Ground-state bootstrap of a ring of quartic oscillators with one diagonal

On the whole of ℝ⁴, with ħ = 1, H = ½(p_x² + p_y² + p_z² + p_w²) + V and
  V = 0.5(x² + y² + z² + w²) + 0.25(x⁴ + y⁴ + z⁴ + w⁴) − 0.25(xw + xy + xz + yz + zw) + 0.5(x + y + z + w).
Bound the ground energy E₀ on both sides.

Bounds, including derived ones, are rounded outwards (lower ones down, upper ones up). Widths, growth factors and percentages come from the printed numbers.

Expanded, V = 0.25x⁴ + 0.25y⁴ + 0.25z⁴ + 0.25w⁴ + 0.5x² − 0.25xy − 0.25xz − 0.25xw + 0.5y² − 0.25yz + 0.5z² − 0.25zw + 0.5w² + 0.5x + 0.5y + 0.5z + 0.5w. The ground state is invariant under (y, w) → (w, y) and (x, z) → (z, x). The partial derivatives of V are
  V_x = x³ + x − 0.25y − 0.25z − 0.25w + 0.5
  V_y = y³ − 0.25x + y − 0.25z + 0.5
  V_z = z³ − 0.25x − 0.25y + z − 0.25w + 0.5
  V_w = w³ − 0.25x − 0.25z + w + 0.5
Stationarity, ⟨[H, O]⟩ = 0, gives
  O = xp_x: ⟨p_x²⟩ = ⟨x⁴⟩ + ⟨x²⟩ − 0.25⟨xy⟩ − 0.25⟨xz⟩ − 0.25⟨xw⟩ + 0.5⟨x⟩
  O = yp_y: ⟨p_y²⟩ = ⟨y⁴⟩ − 0.25⟨xy⟩ + ⟨y²⟩ − 0.25⟨yz⟩ + 0.5⟨y⟩
  O = p_x: ⟨x³⟩ + ⟨x⟩ − 0.25⟨y⟩ − 0.25⟨z⟩ − 0.25⟨w⟩ + 0.5 = 0
  O = p_y: ⟨y³⟩ − 0.25⟨x⟩ + ⟨y⟩ − 0.25⟨z⟩ + 0.5 = 0
  O = xp_y − yp_x: −⟨x³y⟩ + ⟨xy³⟩ − 0.25⟨x²⟩ − 0.25⟨xz⟩ + 0.25⟨y²⟩ + 0.25⟨yz⟩ + 0.25⟨yw⟩ + 0.5⟨x⟩ − 0.5⟨y⟩ = 0
  O = xp_w − wp_x: −⟨x³w⟩ + ⟨xw³⟩ − 0.25⟨x²⟩ − 0.25⟨xz⟩ + 0.25⟨yw⟩ + 0.25⟨zw⟩ + 0.25⟨w²⟩ + 0.5⟨x⟩ − 0.5⟨w⟩ = 0
So E₀ = ⟨ε⟩, with ε = 0.75x⁴ + 0.75y⁴ + 0.75z⁴ + 0.75w⁴ + x² − 0.5xy − 0.5xz − 0.5xw + y² − 0.5yz + z² − 0.5zw + w² + 0.75x + 0.75y + 0.75z + 0.75w.

Every state has ⟨O†O⟩ ≥ 0, and the ground state also has ⟨O†[H, O]⟩ ≥ 0, as O cannot lower its energy. For O = ∂_x + W, with a polynomial W, these are ⟨P⟩ ≥ 0 and ⟨N⟩ ≥ 0, where
  P = xV_x + W² − W_x, N = ½V_xx − 2WV_x + 0.5|∇W|², and likewise in the other variables.

From above:
  O = ∂_x + 1.8x: N₁ = −3.6x⁴ − 2.1x² + 0.9xy + 0.9xz + 0.9xw − 1.8x + 2.12
  O = ∂_y + 1.7y: N₂ = −3.4y⁴ + 0.85xy − 1.9y² + 0.85yz − 1.7y + 1.945
  O = ∂_z + 1.8z: N₃ = −3.6z⁴ + 0.9xz + 0.9yz − 2.1z² + 0.9zw − 1.8z + 2.12
  O = ∂_w + 1.7w: N₄ = −3.4w⁴ + 0.85xw + 0.85zw − 1.9w² − 1.7w + 1.945
  −ε − 0.3N₁ − 0.3N₂ − 0.3N₃ − 0.3N₄ + 0.2V_x + 0.2V_y + 0.2V_z + 0.2V_w = 0.33x⁴ + 0.27y⁴ + 0.33z⁴ + 0.27w⁴ + 0.2x³ + 0.2y³ + 0.2z³ + 0.2w³ − 0.37x² − 0.025xy − 0.04xz − 0.025xw − 0.43y² − 0.025yz − 0.37z² − 0.025zw − 0.43w² − 0.16x − 0.14y − 0.16z − 0.14w − 2.039
This is −2.86 plus a sum of squares, whose exact Gram matrix has size 9.
Hence E₀ ≤ 2.86.

Give weight 1 to x, y, z and w and weight 2 to each momentum. Both conditions, for all O up to a total weight, and stationarity, for products of two such O, form a semidefinite program in the moments. Its least and greatest ⟨H⟩ bound E₀, and its duals are checked exactly. The width between the bounds is relative to the zero-point energy, E₀ − min V ≈ 2.92.

constraints | free moments | lower | upper | width | seconds
⟨V⟩ with position moments only | 29 | −0.8100 | none | — | 0.04
weight 2, without ⟨O†[H, O]⟩ ≥ 0 | 26 | 1.87 | none | — | 0.08
weight 2 (19 operators) | 40 | 1.87 | 2.60 | 0.25 | 0.1
weight 3 (55 operators) | 140 | 2.1078 | 2.126 | 0.0062 | 2
weight 4 (140 operators) | 332 | 2.1109470 | 2.11114 | 6.6×10⁻⁵ | 37

Trial states give E₀ ≤ 2.124 (Hartree product) and E₀ ≤ 2.1109568 (15 oscillator states a variable). The bootstrap's upper bound passes the first at weight 4.

With constraints left out at weight 3, each bound's distance from the opposite end of the best interval, [2.1109470, 2.1109568], grows by the factor in brackets:

restriction | lower | upper
no O above weight 2 mixes variables | 2.1075 (×1.1) | 2.128 (×1.1)
no O above weight 2 mixes three variables | 2.1078 (×1.0) | 2.126 (×1.0)
⟨O†O⟩ only to weight 2 | 1.87 (×76) | 2.56 (×30)
no O of weight 3 acts on x or z | 1.99 (×38) | 2.36 (×17)
no O of weight 3 acts on y or w | 1.99 (×38) | 2.35 (×16)

The same constraints bound other means. The further columns are uncertified.

mean of | certified at weight 3 | a loose optimum at weight 2, without ⟨O†[H, O]⟩ ≥ 0 | Hartree product state
x | [−0.3707, −0.3638] | −0.32 | −0.37
y | [−0.3372, −0.3308] | −0.29 | −0.33
x² | [0.4691, 0.4762] | 0.50 | 0.47
y² | [0.4476, 0.4543] | 0.48 | 0.45
xy | [0.1412, 0.1471] | 0.13 | 0.12
yw | [0.1122, 0.1186] | 0.092 | 0.11
x⁴ | [0.576, 0.590] | 0.40 | 0.57
p_x² | [0.7569, 0.7649] | 0.65 | 0.76

O = y − w + 0.01xy − 0.01xw + 0.1y² + 0.01yz − 0.01zw − 0.1w² − 0.01xy² + 0.01xw² − 0.01y²z + 0.01zw² has zero mean, ⟨O[H, O]⟩ ≤ 0.8645 and ⟨O²⟩ ≥ 0.5785, so E₁ − E₀ ≤ 1.495 (diagonalization gives 1.249). A Gaussian with variances 0.33, 0.33, 0.33 and 0.33, centred at (−0.36, −0.32, −0.36, −0.32), gives E₀ ≤ 2.1496, above the best upper bound by 1.3% of the zero-point energy. The harmonic approximation min V + ½Σω, with min V ≈ −0.8099 and ω ≈ 1.267, 1.454, 1.612, 1.614, gives 2.1636, which is provably too high.